Moment hierarchy for the spin-1/2 XY model in a field on a modulated face-centred cubic lattice, J = (−1, 1), h = 2.5

Spins 1/2 with Pauli matrices X, Y, Z sit on an infinite face-centred cubic lattice with a periodic pattern of couplings. Its 3D cell has four sites (A1 to A4), and A2(−1,0,−1) is A2 shifted by (−1,0,−1) cells. Each cell's 24 bonds form two symmetry classes:
class 1, J₁ = −1: A1–A2, A1–A2(−1,0,−1), A1–A3, A1–A3(0,1,−1), A1–A4, A1–A4(−1,1,0), A2–A3, A2–A3(1,1,0), A2–A4, A2–A4(0,1,1), A3–A4, A3–A4(−1,0,1) (making separate nets)
class 2, J₂ = 1: A1–A2(−1,0,0), A1–A2(0,0,−1), A1–A3(0,1,0), A1–A3(0,0,−1), A1–A4(−1,0,0), A1–A4(0,1,0), A2–A3(1,0,0), A2–A3(0,1,0), A2–A4(0,1,0), A2–A4(0,0,1), A3–A4(−1,0,0), A3–A4(0,0,1) (making a connected net)
H = Σ J (XᵢXⱼ + YᵢYⱼ) − h Σ Zᵢ counts each bond once, with h = 2.5. Bound the ground-state energy per site, e.

Bounds and proved ranges are rounded outwards (lower ends down, upper ends up). Gaps and percentages come from the printed numbers.

Let t₁, t₂ be the means of ⟨XX + YY⟩ over each class and m that of ⟨Z⟩ over the sites. Then e = −3t₁ + 3t₂ − 2.5 m. Averaged over spin rotations about z, a bond has ⟨XX⟩ = ⟨YY⟩ = t/2. Squares give a first bound. Products are symmetrized, so that anticommuting strings cancel, and a string outside H is bounded by ±1.
Call A1 site 0 and A2, A3, A4, A2(−1,0,−1), A3(0,1,−1), A4(−1,1,0), A2(−1,0,0), A2(0,0,−1), A3(0,1,0), A3(0,0,−1), A4(−1,0,0), A4(0,1,0) sites 1 to 12, with T₁ = X₀X₁+X₀X₂+X₀X₃+X₀X₄+X₀X₅+X₀X₆+Y₀Y₁+Y₀Y₂+Y₀Y₃+Y₀Y₄+Y₀Y₅+Y₀Y₆, T₂ = X₀X₇+X₀X₈+X₀X₉+X₀X₁₀+X₀X₁₁+X₀X₁₂+Y₀Y₇+Y₀Y₈+Y₀Y₉+Y₀Y₁₀+Y₀Y₁₁+Y₀Y₁₂ and T₃ = Z₀. For V = −3.92 + 0.23 T₁ − 0.23 T₂ + T₃,
  0 ≤ V² = 15.3664 − 1.8032 T₁ + 1.8032 T₂ − 7.84 T₃ + 0.0529 T₁² − 0.1058 T₁T₂ + 0.46 T₁T₃ + 0.0529 T₂² − 0.46 T₂T₃ + T₃².
On average T₁ = 6t₁, T₂ = 6t₂, T₃ = m, T₁² ≤ 60 + 12t₁, T₁T₂ ≥ −48 + 12t₂, T₁T₃ = 0, T₂² ≤ 60 + 12t₁, T₂T₃ = 0 and T₃² = 1, so −9.5496 t₁ + 9.5496 t₂ − 7.84 m ≥ −27.7928.
Multiplying by 0.3141 gives e ≥ −8.72972 + R, with the remainder R = −0.00048 t₁ + 0.00048 t₂ − 0.03746 m (rounded away from zero). Since t₁ ≤ 2, t₂ ≥ −2 and m ≤ 1, R ≥ −0.03938. So e ≥ −8.7691.

Any state bounds e from above. These repeat a unit along the given cell vectors, perhaps with commuting or disjoint gates on top, so that interval arithmetic can evaluate them on the infinite lattice.
optimized unit | repeated by | e ≤
eight unentangled spins | (1,1,0) (1,0,1) (0,1,1) | −6.2604
eight spins with 48 commuting gates exp(−iθSᶻSᶻ), one a bond, in local axes | (1,1,0) (1,0,1) (0,1,1) | −6.4127
one 16-site cluster | (1,1,−2) (1,0,1) (0,1,1) | −6.3270
one 16-site cluster joined by four 4-site gates | (1,0,1) (1,0,−1) (0,2,0) | −6.3712

The matrix ⟨P†Q⟩ over any list of operators is positive semidefinite in every state. A ground state averaged over symmetries keeps its energy, so entries can be equated under translations and 48 point operations, and many vanish or coincide by spin symmetries and time reversal. Optimizing over the remaining entries, or moments, is a semidefinite program, whose dual certificate is verified in interval arithmetic. The list is centred on A1, with 1 included, and reach is the sum of an operator's sites' distances from the centre, in bonds. For example, with A1, A2, A2(−1,0,0), A3 as sites 0 to 3, the matrix's real part includes
P \ Q | X₀ | X₁ | X₂ | iZ₀Y₂ | iZ₀Y₃
X₀ | 1 | (1/2)t₁ | (1/2)t₂ | (1/2)t₂ | (1/2)t₁
X₁ | (1/2)t₁ | 1 | ⟨X₁X₂⟩ | 0 | 0
X₂ | (1/2)t₂ | ⟨X₁X₂⟩ | 1 | −⟨Z₀Z₂⟩ | 0
iZ₀Y₂ | (1/2)t₂ | 0 | −⟨Z₀Z₂⟩ | 1 | (1/2)t₂
iZ₀Y₃ | (1/2)t₁ | 0 | 0 | (1/2)t₂ | 1

rung | operators added (how many) | moments | e ≥ | relative gap to −6.4127 | uncertified t₁, t₂, m | seconds
1 | X, Y, Z to reach 1 (39); H's own bond strings to reach 1 (24) | 26 | −7.3832 | 15% | 1.17, −1.17, 0.13 | <0.1
2 | X, Y, Z to reach 2 (165); H's own bond strings to reach 2 (72) | 195 | −7.3832 | 15% | 1.17, −1.17, 0.13 | 0.3
3 | other Pauli strings on bonds to reach 2 (252) | 616 | −6.5702 | 2.5% | 1.01, −1.01, 0.20 | 2
4 | X, Y, Z to reach 3 (441); H's own bond strings to reach 3 (240) | 1426 | −6.5149 | 1.6% | 1.00, −1.00, 0.20 | 13

Starting from rung 3's −6.5702, each group of operators is either dropped or extended by one shell, and the extensions' gains were used to choose rung 4:
operators | e ≥ if dropped | next reach (how many) | moments | e ≥ if extended
X, Y, Z | −6.8361 | 3 (441) | 1002 | −6.5177
H's own bond strings | −6.5710 | 3 (240) | 1015 | −6.5653
other Pauli strings on bonds | −7.3832 | not run | – | –
Dropping other Pauli strings on bonds costs most, 0.813 or 516% of that rung's gap. Of the extensions that were run, that of X, Y, Z gains most, 0.0525 or 33% of that rung's gap.

Rung 4 raises the −8.7691 worked out above to −6.5149, with a separate certificate that isn't printed. So −6.5149 ≤ e ≤ −6.4127, which is 0.1523 to 0.2545 below the unentangled state's −6.2604. Diagonalizing 16 sites with periods (1,1,1) (1,1,−1) (1,−1,1) gives an uncertified −3.1409, which the upper bound rules out for the infinite lattice. Minimizing and maximizing a mean under rung 3 and e ≤ −6.4127 bounds it too.
symmetry-averaged mean | rung 4, uncertified | best trial state | proved range
t₁ | 1.004 | 0.986 | 0.902 to 1.075
t₂ | −1.004 | −0.986 | −1.075 to −0.901
m | 0.197 | 0.198 | 0.039 to 0.354
XX on A1–A1(1,0,0) (2 steps) | −0.477 | not run | −0.548 to −0.407
XX on A1–A2(0,1,0) (2 steps) | −0.471 | not run | −0.530 to −0.409
XX on A1–A2(1,0,0) (3 steps) | −0.475 | not run | −0.576 to −0.335
XX on A1–A2(−2,0,0) (3 steps) | 0.475 | not run | not run

At other values of h, rung 3 and a state with commuting gates, its repeating unit and angles chosen afresh for each row, give these bounds, beside the rung's uncertified means:
h | e ≥ | e ≤ | relative gap | t₁ | t₂ | m | XX on A1–A1(1,0,0)
1 | −6.3641 | −6.2048 | 2.6% | 1.05 | −1.05 | 0.08 | −0.50
1.5 | −6.4132 | −6.2543 | 2.5% | 1.04 | −1.04 | 0.12 | −0.50
2 | −6.4819 | −6.3236 | 2.5% | 1.03 | −1.03 | 0.16 | −0.49
3 | −6.6781 | −6.5217 | 2.4% | 1.00 | −1.00 | 0.24 | −0.48
3.5 | −6.8056 | −6.6506 | 2.3% | 0.97 | −0.97 | 0.27 | −0.47
4.5 | −7.1196 | −6.9686 | 2.2% | 0.92 | −0.92 | 0.35 | −0.44